Bounds on the spin states of a linear bridge between formally t₂g¹ and t₂g⁴ ions

The cluster has eight orbitals and nine electrons, with model parameters in eV:
- ion A: orbitals xz, yz and xy at ε = 3.5, with yz raised by 0.3; U = 3, J = 0.5
- ligand L: orbitals x and y at ε = −6; U = 3, J = 0.6
- ion B: orbitals xz, yz and xy at ε = −2.5, with yz raised by 0.3; U = 3, J = 0.5
Each atom has Σ εᵢnᵢ + U Σ nᵢ↑nᵢ↓, plus Kanamori's (U − 5J/2)nᵢnⱼ − 2J Sᵢ·Sⱼ + J(c†ᵢ↑c†ᵢ↓cⱼ↓cⱼ↑ + h.c.) for each pair of its orbitals. The hopping −t Σσ (c†ᵢσ cⱼσ + h.c.) has t = 0.6 for A(xz)–L(x), A(yz)–L(y), B(xz)–L(x) and B(yz)–L(y).

E(S) is this finite model's lowest energy with total spin S, measured from −6.7 eV, the rounded minimum without hopping. Which spin is lowest, and how much of the Hilbert space does a proof need?

Bounds are rounded outwards (lower ones down, upper ones up, after a tiny safety margin that can shift even round values). Unless stated otherwise, differences and percentages come from the printed numbers.

Write n(s) for an atom with n electrons and spin s. The atomic multiplets used below are
- A: 1(1/2) at 3.5; 2(1) at 8.5 and 8.8; 2(0) at 9.5 and 9.8; 3(1/2) at 16.8
- L: 2(1) at −10.8; 3(1/2) at −12; 4(0) at −12
- B: 3(1/2) at −1.283, −1.2 and −0.2; 4(1) at 1.8; 4(0) at 2.8; 5(1/2) at 7.8 and 8.1

Sort the states of spin S into classes by the multiplet on each atom. If a state's parts have lengths xₖ, then ⟨H⟩ ≥ Σ fₖxₖ² − 2Σ τₖₗxₖxₗ, where fₖ is class k's atomic energy and τₖₗ, for l < k, is the norm of the hopping between two classes. So this comparison matrix's lowest eigenvalue bounds E(S) from below. H also conserves the parity of the electron count in each of {A(xz), L(x), B(xz)}, {A(yz), L(y), B(yz)}, A(xy) and B(xy), so each parity sector can have its own matrix, and E(S) is at least the least of their bounds. Numerically a lowest state lies in (odd, odd, odd, even) for S = 1/2 and 3/2. There the matrix has 217 classes for S = 1/2 and 145 classes for S = 3/2, of which the table lists the main ones.

class | A L B | f | τ to earlier rows, S = 1/2 | τ to earlier rows, S = 3/2 | x² at the bound, S = 3/2 | true weight
1 | 1(1/2) 4(0) 4(1) | 0 | – | – | 0.927 | 0.934
2 | 1(1/2) 4(0) 4(0) | 1 | – | no such state | – | –
3 | 2(1) 4(0) 3(1/2) | 2 | – | – | 0.001 | 0.0006
4 | 2(1) 4(0) 3(1/2) | 2.217 | – | – | 0.001 | 0.0006
5 | 2(1) 4(0) 3(1/2) | 3 | – | – | 0.0006 | 0.0003
6 | 2(1) 3(1/2) 4(1) | 5 | 0.735 to 1, 0.520 to 3, 0.520 to 5 | 0.735 to 1, 0.520 to 3, 0.520 to 5 | 0.022 | 0.020
7 | 2(1) 3(1/2) 4(1) | 5.3 | 0.735 to 1, 0.639 to 4 | 0.735 to 1, 0.639 to 4 | 0.020 | 0.018
8 | 1(1/2) 3(1/2) 5(1/2) | 6 | 0.600 to 1, 0.600 to 2 | 0.600 to 1 | 0.009 | 0.009
9 | 2(0) 3(1/2) 4(1) | 6 | 0.424 to 1 | 0.424 to 1 | 0.005 | 0.004
10 | 2(1) 3(1/2) 4(0) | 6 | 0.735 to 2, 0.300 to 3, 0.300 to 5 | 0.300 to 3, 0.300 to 5 | 0.00003 | <10⁻⁵
11 | 1(1/2) 3(1/2) 5(1/2) | 6.3 | 0.600 to 1, 0.600 to 2 | 0.600 to 1 | 0.008 | 0.008
12 | 2(0) 3(1/2) 4(1) | 6.3 | 0.424 to 1 | 0.424 to 1 | 0.004 | 0.004
13 | 2(1) 3(1/2) 4(0) | 6.3 | 0.735 to 2, 0.369 to 4 | 0.369 to 4 | 0.00002 | <10⁻⁵
14 | 3(1/2) 2(1) 4(1) | 14.5 | 0.490 to 6, 0.490 to 7, 0.735 to 9, 0.735 to 12 | 0.490 to 6, 0.490 to 7, 0.735 to 9, 0.735 to 12 | 0.0003 | 0.00006
the rest | … | … | … | … | 0.002 | 0.001

With their entries unrounded, the whole matrices' lowest eigenvalues are at least −0.4119 and −0.3932. Next, keep all states below a cut in f. Alone they give an upper bound. Keeping their coupling to the rest, whose own block is replaced by floors from its comparison matrix, gives a lower bound. For S = 3/2 the cuts keep 12, 32, 80, 269 and 594 of 1344 states. The last row is a verified diagonalization, and the others took 85 s in all.

method | E(1/2) | E(3/2)
classes by charge alone | ≥ −0.5126 | ≥ −0.5003
classes by multiplet | ≥ −0.6696 | ≥ −0.5939
classes by multiplet and parity | ≥ −0.4119 | ≥ −0.3932
cut at 1 eV | [−0.412, 0.001] | [−0.394, 0.001]
cut at 3 eV | [−0.412, 0.001] | [−0.394, 0.001]
cut at 6 eV | [−0.396, −0.213] | [−0.392, −0.211]
cut at 10 eV | [−0.3841, −0.3639] | [−0.3846, −0.3651]
cut at 16 eV | [−0.3773, −0.3757] | [−0.3790, −0.3776]
all states | [−0.37705, −0.37704] | [−0.37877, −0.37876]

For S = 3/2 the multiplet bound in the sector shown misses the last row's upper end by 0.01444 eV, or 3.8% of |E(3/2)|, which measures the gain from hopping. Making the true state's couplings between classes all negative accounts for 13% of the unrounded slack; that part is interference around loops of classes. Finer classes needn't help: for S = 1/2 and 3/2, splitting the charge classes by multiplet lowers the bound. The ground state is a quartet, as the same diagonalization puts the spins not shown at or above 0.209 eV, and the doublet is 1.71 to 1.73 meV higher. Given its upper bound, the rows down to the cut at 16 eV already exclude the other spin shown. Comparing the bounds by multiplet and parity with each other would wrongly favour S = 1/2.

With every hopping scaled, the bound by multiplet and parity and a Lanczos vector give these brackets.

factor | E(1/2) | E(3/2) | width/|E(3/2)|
0.25 | [−0.02421, −0.02406] | [−0.02413, −0.02407] | 0.25%
0.5 | [−0.0981, −0.0958] | [−0.09687, −0.09595] | 0.96%
1.5 | [−0.994, −0.827] | [−0.905, −0.835] | 8.4%
2 | [−1.887, −1.426] | [−1.694, −1.447] | 17%